Onsager's bound for 90 line charges in a quartic trap

90 classical line charges (or point vortices) move in a plane, each of charge q = 1. A pair at distance r has the energy −qq′ ln r, and the trap gives each particle ρ⁴/4, where ρ is its distance from the centre. Enclose the lowest energy E₀.

Bounds are rounded outwards (lower ones down, upper ones up). Gaps come from the printed bounds.

Onsager's idea is to smear each charge over a disc of radius a. By Newton's theorem that can only lower the repulsions, and it adds the self-energy q²(1/8 − ½ ln a). The result is a charged fluid, whose energy is convex in its density, so it can't lie below the fluid's equilibrium.

Averaging over the disc takes ρ² to ρ² + (1/2)a² and ρ⁴ to ρ⁴ + 2a²ρ² + (1/3)a⁴. With a = 0.28 (the best in a scan by steps of 0.01), a disc in the well W = ρ⁴/4 − 0.0784ρ²/2 thus has the true trap energy minus 0.0010244. In equilibrium Gauss's law puts the charge y = ρW′ = ρ⁴ − 0.0784ρ² within ρ, so the fluid runs from ρ = 0.28 to R = 3.08644, where y = 90. Its energy ∫ (−y ln ρ + W) dy is the rise of 0.1875ρ⁸ − 0.0457333ρ⁶ + 0.00230496ρ⁴ between them, less 4050 ln R, which is −3059.69 with the unrounded edges and coefficients. Correcting 90 trap energies, and removing 90 self-energies of 0.76148, gives E₀ ≥ −3128.14. These other radii do worse:
a | coefficient of ρ²/2 | inner edge | outer edge | self-energy | lower bound
0.08 | −0.0064 | 0.08 | 3.081 | 1.3879 | −3164.1
0.18 | −0.0324 | 0.18 | 3.083 | 0.9824 | −3135.0
0.38 | −0.1444 | 0.38 | 3.092 | 0.6088 | −3133.2
0.48 | −0.2304 | 0.48 | 3.099 | 0.492 | −3147.0
0.68 | −0.4624 | 0.68 | 3.118 | 0.3178 | −3196.8

The best of 300 numerical descents gives −3128.14 ≤ E₀ ≤ −3125.67. Its particles lie at these ρ:
fluid | crystal | 2a | median distance to the nearest particle
0.28–3.09 | 5 at 1.23–1.26, 17 at 1.77–2.02, 28 at 2.40–2.52, 40 at 2.85–2.90 | 0.56 | 0.45

Overlapping discs account for 9.9% of the gap (uncertified, from unrounded values): 114 pairs within 0.56, the closest at 0.43. The rest is the smeared crystal's energy above the fluid's. Relative to Σq² = 90, the gap is 2.7%.